An electron and two charges in a hard ellipse

Let r₁ and r₂ be the distances from z = −1 and z = 1 on the axis. An electron is kept to r₁ + r₂ < 3, with ψ = 0 on the boundary and H = −½∇² − 1/r₁ − 1/r₂, in effective atomic units. Enclose E, the lowest level that is even in y, in the continuum (y, z) plane.

Bounds are rounded outwards (lower ones down, upper ones up), as are the least and greatest ratios before they are added. Gaps come from the printed numbers.

Removing the wall and merging the charges gives E ≥ −8.

With ξ, η = (r₁ ± r₂)/2 and ψ = f(ξ)g(η), 2r₁r₂(H − ε)ψ/ψ = α(ξ) + β(η), where
  αf = (1 − ξ²)f″ − ξf′ − (2εξ² + 4ξ)f,
  βg = (η² − 1)g″ + ηg′ + 2εη²g.
For positive f and g that vanish at the wall, min α + min β ≥ 0 proves E ≥ ε, and max α + max β ≤ 0 proves E ≤ ε, since (H − ε)ψ/ψ then has one sign (Barta). Put ξ = 1 + ½t in f and η = 1 − 2t in g, with derivatives in t from now on. When a quotient's numerator and denominator are expanded in t^j(1 − t)^(n − j), it is a weighted mean of the ratios of their coefficients.

At ε = −1.9:
  αf = −(4t + t²)f″ − (2 + t)f′ − (0.2 − 1.8t − 0.95t²)f, and a finite α needs f″(1) = −(3/5)f′(1),
  f = (1 − t)(43 − 17t + 4t²) = 43 − 60t + 21t² − 4t³,
  α = (111.4 + 8.8t − 26.55t² − 8.95t³ + 3.8t⁴)/(43 − 17t + 4t²),
  with ratios 111.4/43 ≈ 2.591, 454.4/155 ≈ 2.932, 668.25/211 ≈ 3.167, 409.95/129 ≈ 3.178, 88.5/30 ≈ 2.950.
  βg = −(t − t²)g″ − (0.5 − t)g′ − (3.8 − 15.2t + 15.2t²)g,
  g = 1 − 3t + 6t² − 7t³ + 6t⁴ − 3t⁵ + t⁶,
  β = (−2.3 + 5.6t − 7.1t² + 16.4t³ − 56.9t⁴ + 101t⁵ − 104.6t⁶ + 60.8t⁷ − 15.2t⁸)/(1 − 3t + 6t² − 7t³ + 6t⁴ − 3t⁵ + t⁶),
  with ratios −2.3/1 ≈ −2.300, −12.8/5 ≈ −2.560, −32.3/13 ≈ −2.485, −37.4/22 ≈ −1.700, −46.4/26 ≈ −1.785, −37.4/22 ≈ −1.700, −32.3/13 ≈ −2.485, −12.8/5 ≈ −2.560, −2.3/1 ≈ −2.300.
Since 2.59 − 2.56 > 0, E ≥ −1.9.

At ε = −1:
  αf = −(4t + t²)f″ − (2 + t)f′ − (2 − ½t²)f,
  f = (1 − t)(14 − 5t + t²) = 14 − 19t + 6t² − t³,
  α = (10 − 5t − 4t² − 2.5t³ + ½t⁴)/(14 − 5t + t²),
  with ratios 10/14 ≈ 0.714, 35/51 ≈ 0.686, 41/70 ≈ 0.586, 14.5/43 ≈ 0.337, −1/10 ≈ −0.100.
  βg = −(t − t²)g″ − (0.5 − t)g′ − (2 − 8t + 8t²)g,
  g = 1 − 2t + 3t² − 2t³ + t⁴,
  β = (−1 + t − 3t² + 12t³ − 26t⁴ + 24t⁵ − 8t⁶)/(1 − 2t + 3t² − 2t³ + t⁴),
  with ratios −1/1 ≈ −1.000, −5/4 ≈ −1.250, −13/8 ≈ −1.625, −10/10 ≈ −1.000, −13/8 ≈ −1.625, −5/4 ≈ −1.250, −1/1 ≈ −1.000.
Since 0.72 − 1.00 < 0, E ≤ −1.

Polynomials fitted to flatten α and β do better, and are checked exactly. Numerical solutions guide the fits and each ε. The ranges are taken at ε ≈ E, and gaps are relative to the free level's binding 2 for charge 1. Degree 2 gave no enclosure.
degree | range of α | range of β | lower | upper | relative gap | seconds
3 | 0.25 | 0.49 | −2.4 | −1.0 | 0.70 | 0.2
4 | 0.013 | 0.023 | −1.471 | −1.428 | 0.022 | 0.2
6 | 3.9e-5 | 4.6e-4 | −1.44819 | −1.44763 | 2.8e-4 | 0.1
8 | 2.6e-7 | 5.2e-6 | −1.4479124 | −1.4479063 | 3.1e-6 | 0.2
11 | 4.1e-11 | 3.7e-8 | −1.447909373 | −1.447909332 | 2.1e-8 | 0.2
α and β approach the separation constants 1.696 and −1.696 (uncertified).

Varying the wall's ξ:
wall's ξ | lower | upper
1.35 | −0.3987 | −0.3986
1.5 | −1.4480 | −1.4479
1.7 | −2.1139 | −2.1138
1.9 | −2.4001 | −2.4000